10 repelling beads joined by 9 springs into a tree

Classical beads a to j move in three dimensions. Each of the springs ab, bc, cd, cj, de, di, ef, eg, eh has the energy r²/2, and each of the 45 pairs of beads adds 1/r³, r being their distance. Springs can cross. Enclose the lowest energy E₀.

Bounds are rounded outwards (lower ones down, upper ones up), the best c down, and energies in other dimensions up. Unless stated otherwise, gaps come from the printed bounds.

For any w > 0, 1/r³ ≥ m(w) − wr²/2 with m = (5/2)(w/3)^(3/5), and equality at w = 3/r⁵. Giving each pair a weight w leaves Σ m(w) plus a quadratic form in the positions, with the matrix Ω = L − L(w), where L is the springs' graph Laplacian and L(w) that of the weights. So Ω ⪰ 0 proves E₀ ≥ Σ m(w).

Equal weights. The degrees are 1, 2, 3, 3, 4, 1, 1, 1, 1, 1, and det(λ − L) = λ(λ − 1)²(λ⁷ − 16λ⁶ + 98λ⁵ − 290λ⁴ + 432λ³ − 310λ² + 98λ − 10). Its lowest nonzero root, 0.1881, must cover the eigenvalue 10w of L(w), so w = 0.01881 and E₀ ≥ 5.36.

Paths. There are 9, 13, 12, 8, 3 pairs at graph distances D = 1, 2, 3, 4, 5. Try w = c/D⁵. By Cauchy–Schwarz a pair's r² is at most D times the sum of r² along a shortest path, so it loads each spring there by c/D⁴, shared equally among such paths. The loads, divided by c, are
de: 1 + 5/16 + 8/81 + 7/256 + 3/625 = 1.4434
cd: 1 + 4/16 + 8/81 + 8/256 + 3/625 = 1.3848
bc: 1 + 3/16 + 4/81 + 5/256 + 3/625 = 1.2612
ef eg eh: 1 + 3/16 + 2/81 + 2/256 + 1/625 = 1.2216
di: 1 + 2/16 + 5/81 + 1/256 = 1.1906
cj: 1 + 2/16 + 3/81 + 3/256 = 1.1738
ab: 1 + 1/16 + 2/81 + 2/256 + 3/625 = 1.0998
Loads up to 1 keep Ω ⪰ 0, so c ≈ 0.6928. The unrounded c gives m ≈ 1.03761, 0.12970, 0.03843, 0.01621, 0.00830 and E₀ ≥ 11.64. Testing Ω directly allows c = 0.7846, for 12.54.

Free weights. E is convex in the Gram matrix of the beads, so its minimum in 9 dimensions is easy to find, and its unrounded distances give the best w, here rounded down.
pairs | D | r | w | m | r in 3D
ab | 1 | 1.273 | 0.897 | 1.2116 | 1.27
bc | 1 | 1.332 | 0.714 | 1.0565 | 1.33
cd | 1 | 1.385 | 0.588 | 0.9404 | 1.39
cj | 1 | 1.308 | 0.784 | 1.1175 | 1.31
de | 1 | 1.417 | 0.524 | 0.8775 | 1.42
di | 1 | 1.315 | 0.762 | 1.0986 | 1.32
ef eg eh | 1 | 1.334 | 0.71 | 1.0530 | 1.33
ac | 2 | 2.604 | 0.025 | 0.1414 | 2.60
bd | 2 | 2.463 | 0.033 | 0.1670 | 2.47
bj | 2 | 2.150 | 0.0652 | 0.2513 | 2.15
ce | 2 | 2.585 | 0.026 | 0.1448 | 2.61
ci | 2 | 2.223 | 0.0552 | 0.2274 | 2.19
df dg dh | 2 | 2.314 | 0.0451 | 0.2015 | 2.32–2.35
dj | 2 | 2.342 | 0.0425 | 0.1944 | 2.35
ei | 2 | 2.301 | 0.0465 | 0.2052 | 2.32
fg fh gh | 2 | 2.102 | 0.0731 | 0.2692 | 2.07–2.11
ad | 3 | 3.674 | 0.00448 | 0.0504 | 3.68
aj | 3 | 3.244 | 0.00834 | 0.0732 | 3.24
be | 3 | 3.570 | 0.00517 | 0.0549 | 3.60
bi | 3 | 3.111 | 0.0102 | 0.0826 | 3.07
cf cg ch | 3 | 3.335 | 0.00726 | 0.0673 | 3.04–3.53
ej | 3 | 3.385 | 0.00675 | 0.0645 | 3.41
fi gi hi | 3 | 3.037 | 0.0116 | 0.0892 | 2.81–3.52
ij | 3 | 3.039 | 0.0115 | 0.0887 | 3.00
ae | 4 | 4.706 | 0.00129 | 0.0239 | 4.74
ai | 4 | 4.206 | 0.00227 | 0.0335 | 4.16
bf bg bh | 4 | 4.237 | 0.00219 | 0.0328 | 3.87–4.69
fj gj hj | 4 | 4.047 | 0.00276 | 0.0377 | 3.68–4.56
af ag ah | 5 | 5.304 | 0.000714 | 0.0167 | 4.91–5.90
Ω has the diagonal 0.059, 0.269, 0.786, 0.911, 1.26, 0.074, 0.074, 0.074, 0.078, 0.073, and exact elimination finds only the positive pivots 0.06, 0.09, 0.125, 0.147, 0.320, 0.0008, 0.0006, 0.0004, 0.0002. So E₀ ≥ 13.407. Weights of 14 digits (0.01 s) give 13.415, and with the best of 150 descents in 3D,
13.415 ≤ E₀ ≤ 13.435.

Relative to the upper bound, the gap is 60% with equal weights, 13% with paths, 6.7% with the best c and 0.15% with free weights. The relaxed optimum spans 5 dimensions (numerically), with Σx² = 31.1, 4.98, 3.61, 2.21, 2.21 along its principal axes. The trial has Σx² = 32.1, 6.85, 5.57. Of the gap, from unrounded values, 1.1% is the quadratic form Ω, and the tangents lose 98.9%, led by the rows of fi (48.7%), cf (15.9%) and fj (14.5%). The best energies found in 1D (24.482) and in 2D (13.651) obey the same bound.